The best shape of cluster for the spinless t–V model on the hyperkagome lattice at n = 1/2

Spinless fermions move on an infinite three-dimensional lattice with sites A, B, C, D, E and F in each cell. Each cell's bonds, with the far end's cell offset in brackets, are A–B, A–C, A–D, B–C, B–E, C–F, D–B(1,0,0), D–E(1,0,0), E–C(0,1,0), E–F(0,1,0), F–A(0,0,1), F–D(0,0,1). Each site has four bonds.

  H = Σ_bonds [−t T_ij + V q_i q_j],

with T_ij = c†_i c_j + h.c. and q_i = n_i − ½. Here t = 1 and V = 6. There are n = 1/2 fermions per site, or 3 per cell, and e is the ground-state energy per site.

Which of these clusters of nine sites gives the highest lower bound on e? Sites are named by position, so B100 is site B of cell (1,0,0).
  (a) A000 B000 D000 E000 A010 C010 D010 E100 C110
  (b) A000 B000 C000 D000 E000 E100 F110 A111 B111
  (c) A000 B000 C000 D000 E000 F010 E100 F110 A111
  (d) A000 B000 D000 E000 F010 B100 E100 C110 F110
  (e) A000 D000 A100 B100 E100 A110 C110 F110 A111
  (f) A000 B000 C000 D000 B100 C100 E100 C110 F110
  (g) A000 D000 A100 B100 C100 E100 C110 F110 A111
  (h) D011 E100 C110 F110 A111 B111 C111 D111 E111
  (i) D011 E101 F110 A111 B111 C111 D111 E111 F111

Bounds are rounded outwards (lower ones down, upper ones up), and a tiny safety margin can shift even round values. Gaps come from the printed numbers.

Averaging a ground state over the lattice's symmetries keeps its energy and gives equivalent terms equal means. All sites are equivalent. So if a cluster operator h has the same total coefficient, for each type of term, as one cell of H − μ Σ q_i, then 6e = ⟨h⟩, which is at least the lowest level λ of h over all sectors of particle number. Each bound has its own best μ, and a cluster's means refer to a mixture of the lowest states of h with the right density. A cell has twelve bonds, so with the sites numbered as listed, equal weights are:
cluster | bonds | shape | weight of a bond | of a site
(a) | 12 13 24 38 46 56 57 89 | path | 3/2 | 2/3
(b) | 12 13 14 23 25 46 67 78 89 | triangle, six dangling sites | 4/3 | 2/3
(c) | 12 13 14 23 25 47 56 78 89 | triangle, six dangling sites | 4/3 | 2/3
(d) | 12 13 24 36 37 45 67 78 79 89 | two triangles, four dangling sites | 6/5 | 2/3
(e) | 12 24 25 34 45 57 58 67 78 89 | two triangles, four dangling sites | 6/5 | 2/3
(f) | 12 13 14 23 45 47 56 57 78 79 89 | three triangles, one dangling site | 12/11 | 2/3
(g) | 12 24 26 34 35 45 46 67 68 78 89 | three triangles, two dangling sites | 12/11 | 2/3
(h) | 16 19 23 24 34 45 48 56 57 58 67 69 | four triangles | 1 | 2/3
(i) | 15 18 26 29 34 37 45 46 47 56 58 69 | four triangles | 1 | 2/3

Upper bounds come from trial states. Uncorrelated sites, filled at random, have energy 0. A Hartree–Fock state in a doubled cell (densities that differ by up to 0.84 on equivalent sites) gives e ≤ −1.5334. Separate rods holding 41/48 of the bonds, in matrix-product states of bond dimension 120, give e ≤ −1.5388. A gap is the distance from a lower bound to −1.5388, relative to the energy 1.5388 gained over the uncorrelated sites.

Each bound is at its best μ. N lists the particle numbers in one optimal mixture, with uncertified probabilities.
cluster | equal weights | optimized weights | gap | N | seconds
(a) | −3.4020 | −3.3365 | 117% | 4 (0.50), 5 (0.50) | 0.1
(b) | −2.8960 | −1.9988 | 30% | 3 (0.138), 4 (0.365), 5 (0.352), 6 (0.143), others (0.002) | 1
(c) | −2.8549 | −1.9988 | 30% | 3 (0.07), 4 (0.36), 5 (0.56), 6 (0.01) | 1
(d) | −2.5028 | −1.8881 | 23% | 3 (0.130), 4 (0.557), 6 (0.306), 7 (0.005), others (0.002) | 0.9
(e) | −2.5580 | −1.8833 | 22% | 4 (0.50), 5 (0.50) | 0.2
(f) | −2.1959 | −1.8798 | 22% | 4 (0.52), 5 (0.46), 6 (0.02) | 0.6
(g) | −2.2246 | −1.8323 | 19% | 4 (0.50), 5 (0.50) | 0.7
(h) | −1.9398 | −1.8302 | 19% | 4 (0.724), 5 (0.052), 6 (0.224) | 0.2
(i) | −1.9231 | −1.7946 | 17% | 4 (0.55), 5 (0.40), 6 (0.05) | 0.2

Cluster (i) is best either way. Here a cluster with more bonds always gives the better optimized bound. Reweighting helps (b) most, by 0.8972.

The weights of (a), at μ = 0, round to
  h = −4.49(T_12 + T_24)/2 − 4.19(T_13 + T_46)/2 − 1.9(T_38 + T_56)/2 − 1.42(T_57 + T_89)/2 + 31.27(q_1 q_2 + q_2 q_4)/2 + 20.99(q_1 q_3 + q_4 q_6)/2 + 18.18(q_3 q_8 + q_5 q_6)/2 + 1.56(q_5 q_7 + q_8 q_9)/2.
With 0, 1, 2, … fermions the lowest levels are about 18.00, 0.05, −11.42, −19.04, −20.019, −20.019, −19.04, −11.42, 0.05, 18.00. The proved minimum gives e ≥ −20.0186/6 ≥ −3.3365.

The weights of (h), at μ = 1.05, round to
  h = −3.09(T_16 + T_24 + T_34 + T_69)/4 + 0.1(T_19 + T_23)/2 − 4.93(T_45 + T_56)/2 − 1.9(T_48 + T_67)/2 − 2.18(T_57 + T_58)/2 + 19.84(q_1 q_6 + q_2 q_4 + q_3 q_4 + q_6 q_9)/4 + 7.03(q_1 q_9 + q_2 q_3)/2 + 15.68(q_4 q_5 + q_5 q_6)/2 + 14.1(q_4 q_8 + q_6 q_7)/2 + 15.35(q_5 q_7 + q_5 q_8)/2 − 0.99(q_1 + q_2 + q_3 + q_9)/4 − 2.28(q_4 + q_6)/2 − 1.93 q_5 − 1.1(q_7 + q_8)/2.
The levels are about 21.15, 1.36, −8.70, −10.76, −10.979, −10.983, −10.987, −9.86, −1.33, 14.85. The proved minimum gives e ≥ −10.9866/6 = −1.8311. A separate certificate, not shown, has less rounded coefficients, and its own minimum over all particle numbers gives −1.8302.

For (i), at μ = 1.49, h is the sum over rows of the coefficient times the average of the operators.
operators | equal share | mean at equal shares (uncertified) | optimized coefficient, rounded
T_ij, total −12:
  T_15, T_26, T_34, T_47, T_58, T_69 | 1/2 | 0.35 | −4.66
  T_18, T_29, T_37 | 1/4 | 0.72 | −0.69
  T_45, T_46, T_56 | 1/4 | 0.48 | −6.65
q_i q_j, total 72:
  q_1 q_5, q_2 q_6, q_3 q_4, q_4 q_7, q_5 q_8, q_6 q_9 | 1/2 | −0.05 | 35.6
  q_1 q_8, q_2 q_9, q_3 q_7 | 1/4 | −0.15 | 11.62
  q_4 q_5, q_4 q_6, q_5 q_6 | 1/4 | −0.08 | 24.78
q_i, total −8.94:
  q_1, q_2, q_3, q_7, q_8, q_9 | 2/3 | 0.03 | −3.5
  q_4, q_5, q_6 | 1/3 | −0.05 | −5.44
The levels are about 22.47, 1.95, −4.49, −9.84, −10.765, −10.770, −10.772, −8.24, −1.18, 13.53. The proved minimum gives e ≥ −10.7724/6 = −1.7954. A separate certificate with less rounded coefficients gives −1.7946. Equal weights let ⟨T_18⟩ exceed ⟨T_15⟩ by 0.37, and the optimum brings both to about 0.43.

The gap 0.2558 of (i) splits among the terms of H by the difference of their uncertified means:
term | coefficient per site | mean in the bound | in the best trial state | part of the gap
T_ij | −2 | 0.42531 | 0.35456 | 0.142
q_i q_j | 12 | −0.07866 | −0.06915 | 0.114

Two shapes can share H, each adding its own λ. Pairing (i) with (a), (b), (c), (d), (e), (f), (g) or (h) gains nothing at this precision.

Result: −1.7946 ≤ e ≤ −1.5388, a gap of 17%. The lower bound comes from the separate certificate for cluster (i).

With V set to zero, the optimized bounds become (a) −1.2945, (b) −1.0001, (c) −1.0001, (d) −1.0001, (e) −0.9949, (f) −0.9774, (g) −0.9626, (h) −0.9736 and (i) −0.9279, so the lead is unchanged.